Handy–Bessis bounds for the potential x³ − 6x on x > 0

A particle is held in x > 0 by a hard wall, where ψ = 0. It has H = ½p² + V, with V = x³ − 6x and ħ = m = 1. Bound the lowest level, E₀.

Bounds, including derived ones, are rounded outwards (lower ones down, upper ones up). Widths and widening factors come from the printed numbers.

The lowest state has no node, so μₜ = ∫xᵗψ dx are the moments of a positive measure. For a test function h, (H − E)h = R with
  R = −0.5h″ + (x³ − 6x − E)h.
At E = E₀, ∫Rψ dx = −σh(0), where σ = 0.5|ψ′| at x = 0. Taking h = xᵗ gives
  μₜ₊₃ − 6μₜ₊₁ − Eμₜ − 0.5t(t − 1)μₜ₋₂ + σδₜ₀ = 0
With μ₀ = 1, in terms of E, μ₁, μ₂ and μ₃,
  σ = E + 6μ₁ − μ₃
  μ₄ = Eμ₁ + 6μ₂
  μ₅ = 1 + Eμ₂ + 6μ₃
  μ₆ = 3μ₁ + 6Eμ₁ + 36μ₂ + Eμ₃

Their Hankel matrix must be positive, also when weighted by x. For instance,
  μ₂μ₄ − μ₃² = Eμ₁μ₂ + 6μ₂² − μ₃² ≥ 0
  μ₃μ₅ − μ₄² = μ₃ − E²μ₁² − 12Eμ₁μ₂ − 36μ₂² + Eμ₂μ₃ + 6μ₃² ≥ 0
Where that fails, some h has R > 0 and is not negative at a wall, which the integral above forbids at E₀. At E = −5,
  h = x⁵ + 30x⁴ − 200x³ + 360x² − 180x + 100
  h″ = 20x³ + 360x² − 1200x + 720
  R = x⁸ + 30x⁷ − 206x⁶ + 185x⁵ + 1170x⁴ − 3070x³ + 2700x² − 900x + 140
R is positive for x > 0, with minimum 17 at x ≈ 1.37. As h > 0 too, the local energy E + R/h exceeds E, and E₀ > −5 (Barta).
At E = −2.6,
  h = x⁵ − 10x⁴ + 34x³ − 42x² + 10x + 1
  h″ = 20x³ − 120x² + 204x − 84
  R = x⁸ − 10x⁷ + 28x⁶ + 20.6x⁵ − 220x⁴ + 331.4x³ − 109.2x² − 82x + 44.6
R is positive for x > 0, with minimum 0.47 at x ≈ 0.727. Here h(0) = 1, and h changes sign at x ≈ 0.421 and 2.30. Kept only where h < 0, so that hR < 0, the test function is a trial state of energy below E, so E₀ < −2.6.
The table has the best bounds found as more moments are used, each with an exactly checked h. Diagonalization guides the search for E. The interval's width is relative to the first excitation energy, E₁ − E₀ ≈ 3.02.

moments up to | matrix size | E₀ | width | seconds
x⁴ | 3 | ≥ −5.7 | — | 0.03
x⁶ | 4 | ≥ −5.3 | — | 0.04
x⁸ | 5 | [−4.70, −3.1] | 0.53 | 0.06
x¹⁰ | 6 | [−4.39, −3.87] | 0.17 | 0.05
x¹² | 7 | [−4.28, −4.13] | 0.050 | 0.05
x¹⁴ | 8 | [−4.210, −4.173] | 0.012 | 0.07
x¹⁶ | 9 | [−4.204, −4.1936] | 0.0034 | 0.09
x²⁰ | 11 | [−4.1970, −4.19630] | 2.3×10⁻⁴ | 0.1
x²⁴ | 13 | [−4.196449, −4.196416] | 1.1×10⁻⁵ | 0.2
x²⁸ | 15 | [−4.1964260, −4.1964246] | 4.6×10⁻⁷ | 0.3
x³² | 17 | [−4.19642525, −4.19642520] | 1.7×10⁻⁸ | 0.5

With moments up to x¹²: leaving out the matrix weighted by x widens the interval to [−4.33, −3.84], by a factor of 3.3. Any positive factor may multiply both the measure and the test function, which changes the recursion. With moments up to x¹², and factors scaled to the diagonalized state's size:

factor | E₀ | width
exp(−0.4x) | [−4.243, −4.09] | 0.051
exp(−x) | [−4.233, −4.10] | 0.044
exp(−3x) | [−4.241, −4.08] | 0.053
exp(−0.15x²) | [−4.218, −4.13] | 0.029
exp(−0.4x²) | [−4.213, −4.183] | 0.0099
exp(−x²) | [−4.2008, −4.1937] | 0.0024

With the factor exp(−x²),
  R = −0.5h″ + 2xh′ + (x³ − 2x² − 6x + 1 − E)h
  μₜ₊₃ − 2μₜ₊₂ − 6μₜ₊₁ + [(2t + 1) − E]μₜ − 0.5t(t − 1)μₜ₋₂ + σδₜ₀ = 0
At E = −4.27,
  h = x⁵ − x⁴ + 1.8x³ − 0.3x² + 0.57x + 0.02
  h′ = 5x⁴ − 4x³ + 5.4x² − 0.6x + 0.57
  h″ = 20x³ − 12x² + 10.8x − 0.6
  R = x⁸ − 3x⁷ − 2.2x⁶ + 17.37x⁵ − 22.9x⁴ + 10.966x³ − 0.241x² − 1.3761x + 0.4054
R is positive for x > 0, with minimum 0.022 at x ≈ 0.952. Also h > 0, so E₀ > −4.27.
At E = −4.18,
  h = x⁷ − 5.3x⁶ + 9.2x⁵ − 11x⁴ + 4.2x³ − 2.35x² − 0.86x + 0.003
  h′ = 7x⁶ − 31.8x⁵ + 46x⁴ − 44x³ + 12.6x² − 4.7x − 0.86
  h″ = 42x⁵ − 159x⁴ + 184x³ − 132x² + 25.2x − 4.7
  R = x¹⁰ − 7.3x⁹ + 13.8x⁸ + 21.58x⁷ − 120.054x⁶ + 173.906x⁵ − 86.84x⁴ − 29.221x³ + 49.581x² − 18.7928x + 2.36554
R is positive for x > 0, with minimum 0.0051 at x ≈ 0.883. Here h(0) = 0.003, and h changes sign at x ≈ 0.00346 and 3.48, so E₀ < −4.18.

moments up to | E₀ with this factor | width | seconds
x⁴ | ≥ −9.3 | — | 0.03
x⁶ | [−5.2, −1.3] | 1.3 | 0.04
x⁸ | [−4.247, −3.76] | 0.16 | 0.05
x¹⁰ | [−4.242, −4.183] | 0.020 | 0.05
x¹² | [−4.2008, −4.1937] | 0.0024 | 0.06
x¹⁴ | [−4.19658, −4.1956] | 3.2×10⁻⁴ | 0.08
x¹⁶ | [−4.19652, −4.196414] | 3.5×10⁻⁵ | 0.1
x²⁰ | [−4.19642558, −4.1964246] | 3.2×10⁻⁷ | 0.1
x²⁴ | [−4.19642524, −4.19642522] | 6.6×10⁻⁹ | 0.2

Let E* be the lowest level for V = x³ − 3x. With test functions exp(−x²) h,
  R = −0.5h″ + 2xh′ + (x³ − 2x² − 3x + 1 − E)h
  μₜ₊₃ − 2μₜ₊₂ − 3μₜ₊₁ + [(2t + 1) − E]μₜ − 0.5t(t − 1)μₜ₋₂ + σδₜ₀ = 0
  σ = −1 + E + 3μ₁ + 2μ₂ − μ₃
  μ₄ = −3μ₁ + Eμ₁ + 3μ₂ + 2μ₃
  μ₅ = 1 − 6μ₁ + 2Eμ₁ + μ₂ + Eμ₂ + 7μ₃
At E = −0.7,
  h = x³ − 0.3x² + 0.9x + 0.02
  h′ = 3x² − 0.6x + 0.9
  h″ = 6x − 0.6
  R = x⁶ − 2.3x⁵ − 1.5x⁴ + 6.82x³ − 4.45x² + 0.27x + 0.334
R is positive for x > 0, with minimum 0.040 at x ≈ 0.608. Also h > 0, so E* > −0.7.
At E = −0.46,
  h = x⁵ − 3.5x⁴ + x³ − 2x² − 2.4x + 0.03
  h′ = 5x⁴ − 14x³ + 3x² − 4x − 2.4
  h″ = 20x³ − 42x² + 6x − 4
  R = x⁸ − 5.5x⁷ + 5x⁶ + 17.96x⁵ − 34.51x⁴ + 8.29x³ + 17.22x² − 11.394x + 2.0438
R is positive for x > 0, with minimum 0.063 at x ≈ 1.10. Here h(0) = 0.03, and h changes sign at x ≈ 0.0124 and 3.44, so E* < −0.46.
Moments up to x²⁴ put E* in [−0.55779089, −0.55779088], and E* − E₀ in [3.63863433, 3.63863436].